Three different atoms in a one-dimensional trap

Atoms A, B and C of masses 3, 1 and 6 move on a continuous line, each in a harmonic trap with ħ = ω = 1. Pairs repel by gδ(x − x′), with g(AB) = 0, g(AC) = 0.5 and g(BC) = 1. E is the third level of odd parity of the internal motion, without the centre of mass's ½.

Bounds are rounded outwards (lower ones down, upper ones up). Gaps come from the printed numbers.

In mass-scaled coordinates this is a plane oscillator, where a pair of reduced mass μ makes a δ line of strength γ = g√μ: 0.5√2 = 0.70711 for AC and 1√(6/7) = 0.92582 for BC. Each ordering fills a wedge of angle φ, with cos²φ = (3/4) × 2/3² = 1/6 (65.91°) for BAC, cos²φ = (3/4) × (6/7)/1² = 9/14 (36.70°) for ABC and cos²φ = 2 × (6/7)/6² = 1/21 (77.40°) for ACB. Free levels are 2, 2, 4, 4, 4, 4, 6, 6, …, and hard cores on all three pairs give 3 + 180°/77.40° in ACB, so 4 ≤ E ≤ 5.326.

Weinstein weakens each line by letting it act on only n Hermite modes. With G their free resolvent, each negative eigenvalue of 1/γ + G(ε) is a level lifted above ε. One mode for each line lifts this level by less than 0.01.

Rayleigh–Ritz with polynomials in each wedge's polar coordinates gives upper bounds. Gaps are relative to the shift from 4, about 0.0900.
n | trial functions | lower | upper | gap | time
1 | hard cores | 4.00 | 5.33 | 1478% | 70 ms
2 | 18 | 4.08 | 4.26 | 200% | 70 ms
4 | 60 | 4.09001 | 4.09014 | 0.14% | 80 ms
8 | 126 | 4.09002093 | 4.09002123 | 0.00033% | 0.11 s
So 4.09002093 ≤ E ≤ 4.09002123. Eight modes give 4.000 without AC (whose trial ⟨V⟩ is 0.050) and 4.000 without BC (whose trial ⟨V⟩ is 0.031).

The same methods enclose the other low levels of this symmetry.
level | free | bounds (lower at n = 8) | all cores hard
lowest | 2 | [2.251169, 2.251172] | 1 + 180°/77.40° ≈ 3.326 in ACB
second | 2 | [2.436206, 2.436209] | 1 + 180°/65.91° ≈ 3.731 in BAC
fourth | 4 | [4.203549, 4.203553] | 1 + 360°/77.40° ≈ 5.651 in ACB
fifth | 4 | [4.383290, 4.383295] | 3 + 180°/65.91° ≈ 5.731 in BAC
sixth | 4 | [4.441398, 4.441400] | 1 + 180°/36.70° ≈ 5.905 in ABC

Scaling all couplings:
g(AC), g(BC) | lower at n = 16 | upper
0.05, 0.1 | 4.0096375 | 4.0096376
0.25, 0.5 | 4.0469141 | 4.0469142
1, 2 | 4.1628887 | 4.1628889
5, 10 | 4.3823334 | 4.3823340